Handy–Bessis bounds for the well exp(4x) − 6 exp(3x) + exp(x) + 0.5 exp(−2x)

A particle on the whole line has H = p² + V, with V = exp(4x) − 6 exp(3x) + exp(x) + 0.5 exp(−2x) and ħ = 2m = 1. Bound the lowest level, E₀.

Bounds, including derived ones, are rounded outwards (lower ones down, upper ones up). Unless stated otherwise, widths come from the printed numbers.

In z = eˣ the potential is z⁴ − 6z³ + z + 0.5z⁻², and a prime is d/dx = z d/dz. The lowest state has no node, so μₜ = ∫zᵗψ dx are the moments of a positive measure. For a test function h, (H − E)h = R with
  R = −h″ + (z⁴ − 6z³ + z + 0.5z⁻² − E)h.
At E = E₀, ∫Rψ dx = 0. Taking h = zᵗ for any integer t gives
  μₜ₊₄ − 6μₜ₊₃ + μₜ₊₁ − [t² + E]μₜ + 0.5μₜ₋₂ = 0
With μ₀ = 1, in terms of E, μ₁, μ₋₁, μ₂, μ₋₂ and μ₃,
  μ₄ = E − μ₁ − 0.5μ₋₂ + 6μ₃
  μ₋₃ = −2 + 2μ₋₁ + 2Eμ₋₁ + 12μ₂ − 2μ₃
  μ₅ = 6E − 5μ₁ + Eμ₁ − 0.5μ₋₁ − μ₂ − 3μ₋₂ + 36μ₃
  μ₋₄ = 12μ₁ − 2μ₋₁ − 2μ₂ + 8μ₋₂ + 2Eμ₋₂

Their Hankel matrix must be positive, also when weighted by z. Where that fails, some h has R > 0, which the integral above forbids at E₀. At E = −116,
  h = 0.004z² − 0.079z + 0.59162 − 2.105z⁻¹ + 3.7z⁻² − 3z⁻³ + z⁻⁴
  h″ = 0.016z² − 0.079z − 2.105z⁻¹ + 14.8z⁻² − 27z⁻³ + 16z⁻⁴
  R = 0.004z⁶ − 0.103z⁵ + 1.06562z⁴ − 5.65072z³ + 16.699z² − 33.69338z + 85.52492 − 244.4145z⁻¹ + 411.69581z⁻² − 321.0525z⁻³ + 101.85z⁻⁴ − 1.5z⁻⁵ + 0.5z⁻⁶
R is positive for z > 0, with minimum 2.0×10⁻⁴ at z ≈ 4.47. As h > 0 too, the local energy E + R/h exceeds E, and E₀ > −116 (Barta).
At E = −90,
  h = 0.0001z³ − 0.0031z² + 0.03965z − 0.272035 + 1.0945z⁻¹ − 2.656z⁻² + 3.82z⁻³ − 3z⁻⁴ + z⁻⁵
  h″ = 0.0009z³ − 0.0124z² + 0.03965z + 1.0945z⁻¹ − 10.624z⁻² + 34.38z⁻³ − 48z⁻⁴ + 25z⁻⁵
  R = 0.0001z⁷ − 0.0037z⁶ + 0.05825z⁵ − 0.509835z⁴ + 2.73171z³ − 9.44995z² + 23.012865z − 49.3102 + 113.774325z⁻¹ − 230.7320175z⁻² + 306.96725z⁻³ − 222.328z⁻⁴ + 66.91z⁻⁵ − 1.5z⁻⁶ + 0.5z⁻⁷
R is positive for z > 0, with minimum 2.5×10⁻⁵ at z ≈ 3.40. Here h changes sign at z ≈ 2.96 and 5.92. Kept only where h < 0, so that hR < 0, the test function is a trial state of energy below E, so E₀ < −90.
The table has the best bounds found as more moments are used, each with an exactly checked h. Diagonalization guides the search for E. The interval's width is relative to the first excitation energy, E₁ − E₀ ≈ 45.4.

moments | matrix size | E₀ | width | seconds
z⁻³ to z³ | 4 | ≥ −134 | — | 0.03
z⁻⁴ to z⁴ | 5 | ≥ −132 | — | 0.04
z⁻⁵ to z⁵ | 6 | ≥ −122 | — | 0.05
z⁻⁶ to z⁶ | 7 | [−113, 16] | 2.8 | 0.09
z⁻⁷ to z⁷ | 8 | [−113, −94] | 0.42 | 0.07
z⁻⁸ to z⁸ | 9 | [−110.1, −100] | 0.22 | 0.08
z⁻¹⁰ to z¹⁰ | 11 | [−106.8, −103.0] | 0.084 | 0.1
z⁻¹² to z¹² | 13 | [−105.8, −104.6] | 0.026 | 0.2
z⁻¹⁴ to z¹⁴ | 15 | [−105.40, −105.05] | 0.0077 | 0.2
z⁻¹⁶ to z¹⁶ | 17 | [−105.248, −105.14] | 0.0024 | 0.3

With moments from z⁻¹⁰ to z¹⁰: leaving out the matrix weighted by z changes the unrounded width by less than 3%.

Let E* be the lowest level for V = exp(4x) − 3 exp(3x) + exp(x) + 0.5 exp(−2x). With test functions h,
  R = −h″ + (z⁴ − 3z³ + z + 0.5z⁻² − E)h
  μₜ₊₄ − 3μₜ₊₃ + μₜ₊₁ − [t² + E]μₜ + 0.5μₜ₋₂ = 0
  μ₄ = E − μ₁ − 0.5μ₋₂ + 3μ₃
  μ₋₃ = −2 + 2μ₋₁ + 2Eμ₋₁ + 6μ₂ − 2μ₃
  μ₅ = 3E − 2μ₁ + Eμ₁ − 0.5μ₋₁ − μ₂ − 1.5μ₋₂ + 9μ₃
At E = −4,
  h = 10z² − 110z + 364 − 335z⁻¹ + 140z⁻² − 20z⁻³ + z⁻⁴
  h″ = 40z² − 110z − 335z⁻¹ + 560z⁻² − 180z⁻³ + 16z⁻⁴
  R = 10z⁶ − 140z⁵ + 694z⁴ − 1417z³ + 1035z² − 406z + 1187 − 923z⁻¹ + 162z⁻² − 66.5z⁻³ + 58z⁻⁴ − 10z⁻⁵ + 0.5z⁻⁶
R is positive for z > 0, with minimum 0.98 at z ≈ 2.21. Also h > 0, so E* > −4.
At E = 20,
  h = 10z² − 100z + 530 − 1120z⁻¹ + 310z⁻² − 30z⁻³ + z⁻⁴
  h″ = 40z² − 100z − 1120z⁻¹ + 1240z⁻² − 270z⁻³ + 16z⁻⁴
  R = 10z⁶ − 130z⁵ + 830z⁴ − 2700z³ + 3330z² + 1670z − 11624 + 23777z⁻¹ − 7205z⁻² + 311z⁻³ + 119z⁻⁴ − 15z⁻⁵ + 0.5z⁻⁶
R is positive for z > 0, with minimum 96 at z ≈ 0.165. Here h changes sign at z ≈ 0.140 and 3.36, so E* < 20.
Moments from z⁻¹⁶ to z¹⁶ put E* in [−0.8730, −0.8685], and E* − E₀ in [104.267, 104.380].